Anisotropic chiral two-photon Rabi model: bounds on ⟨σz⟩

A doublet (σz = ±1, σ₊ = σ₋† = |↑⟩⟨↓|) couples to untruncated oscillators a and b. In units of a's quantum,
H = a†a + b†b + 0.25σz + 0.6(a²σ₊ + a†²σ₋) + 0.2(b†²σ₊ + b²σ₋).
Enclose ⟨σz⟩ in the lowest of the states that H connects to |0,0,↓⟩ (no quanta in a, none in b).

Bounds are rounded outwards (lower ones down, upper ones up), and pivots are rounded down. Widths come from the printed numbers.

a²σ₊ annihilates |0,0,↓⟩, and b†²σ₊ and a†²σ₋ alternately generate |0,0,↓⟩, |0,2,↑⟩, |2,2,↓⟩, |2,4,↑⟩, |4,4,↓⟩, …. In this chain d(n) = ⟨n|H|n⟩ and β(n) = ⟨n−1|H|n⟩², counting sites from 0.
|2j,2j,↓⟩: d(2j) = 2j + 2j − 0.25 = 4j − 0.25, β(2j) = 0.36(2j)(2j−1).
|2j,2j+2,↑⟩: d(2j+1) = 2j + (2j+2) + 0.25 = 4j + 2.25, β(2j+1) = 0.04(2j+2)(2j+1).
Thus d = −0.25, 2.25, 3.75, 6.25, 7.75, 10.25, 11.75, 14.25, … and β = 0, 0.08, 0.72, 0.48, 4.32, 1.2, 10.8, 2.24, ….

The lowest state is a trial state for H + εσz, whose lowest level therefore obeys E(ε) ≤ E(0) + ε⟨σz⟩. So E(0) is needed from above, and E(±ε) from below. The state ψ = (200, −24, 5, −1) has Σψ² = 40602 and Σdψ² = −10000 + 1296 + 93.75 + 6.25 = −8604, and the links subtract 2(4800√0.08 + 120√0.72 + 5√0.48) ≥ 2925.8, so ⟨H⟩ ≤ (−8604 − 2925.8)/40602 ≤ −0.2839. Its own value of σz, (−40000 + 576 − 25 + 1)/40602 ≈ −0.972, is no bound.

For ε = 0.05, d(2j) = 4j − 0.3 and d(2j+1) = 4j + 2.3. For any weight q > 0, a link can lower the energy by at most qψ(n)² + (β/q)ψ(n−1)², by a completed square. So H ≥ diag R, with R(n) = d(n) − q(n) − β(n+1)/q(n+1) and q(0) = 0. The weights q(2j) = 1.25(2j) and q(2j+1) = 1.25(2j+2) give
R(2j) = 4j − 0.3 − 1.25(2j) − 0.032(2j+1) = 1.436j − 0.332,
R(2j+1) = 4j + 2.3 − 1.25(2j+2) − 0.288(2j+1) = 0.924j − 0.488.
Beyond site 3, R(n) ≥ R(5) = 1.36 ≥ x = −0.3328, so there the pivots of H − x, eliminated inwards by p(n) = d(n) − x − β(n+1)/p(n+1), are at least q(n). From q(4) = 5, rounding down:
p(3): 6.6328 − 4.32/5 → 5.7688
p(2): 4.0328 − 0.48/5.7688 → 3.9495
p(1): 2.6328 − 0.72/3.9495 → 2.4504
p(0): 0.0328 − 0.08/2.4504 → 0.0001
All are positive, so E(0.05) ≥ −0.3328.

For ε = −0.05, d(2j) = 4j − 0.2 and d(2j+1) = 4j + 2.2. The same q gives R(2j) = 1.436j − 0.232 and R(2j+1) = 0.924j − 0.588. Beyond site 3, R(n) ≥ R(5) = 1.26 ≥ x = −0.2357, and from q(4) = 5:
p(3): 6.4357 − 4.32/5 → 5.5717
p(2): 4.0357 − 0.48/5.5717 → 3.9495
p(1): 2.4357 − 0.72/3.9495 → 2.2533
p(0): 0.0357 − 0.08/2.2533 → 0.0001
So E(−0.05) ≥ −0.2357.

Hence ⟨σz⟩ ≥ (−0.3328 + 0.2839)/0.05 = −0.978 and ⟨σz⟩ ≤ (−0.2839 + 0.2357)/0.05 = −0.964. With more digits in the energies:
last site kept | ε | lower | upper | width/range of σz
1 | ±0.1 | −1.012 | −0.925 | 0.044
1 | ±0.01 | −1.37 | −0.56 | 0.41
1 | ±0.001 | −4.97 | 3.03 | 4.0
3 | ±0.1 | −0.9738 | −0.9688 | 0.0025
3 | ±0.01 | −0.9725 | −0.9705 | 0.0010
3 | ±0.001 | −0.979 | −0.964 | 0.0075
6 | ±0.1 | −0.9737 | −0.9689 | 0.0024
6 | ±0.01 | −0.97173 | −0.97125 | 2.4e-4
6 | ±0.001 | −0.971513 | −0.971464 | 2.5e-5

The curvature −E″(0) ≈ 0.047 adds about 0.047|ε| to the width at small ε, while errors in the energies are divided by |ε|. From the row with last site 6 and ε = ±0.001, −0.971513 ≤ ⟨σz⟩ ≤ −0.971464.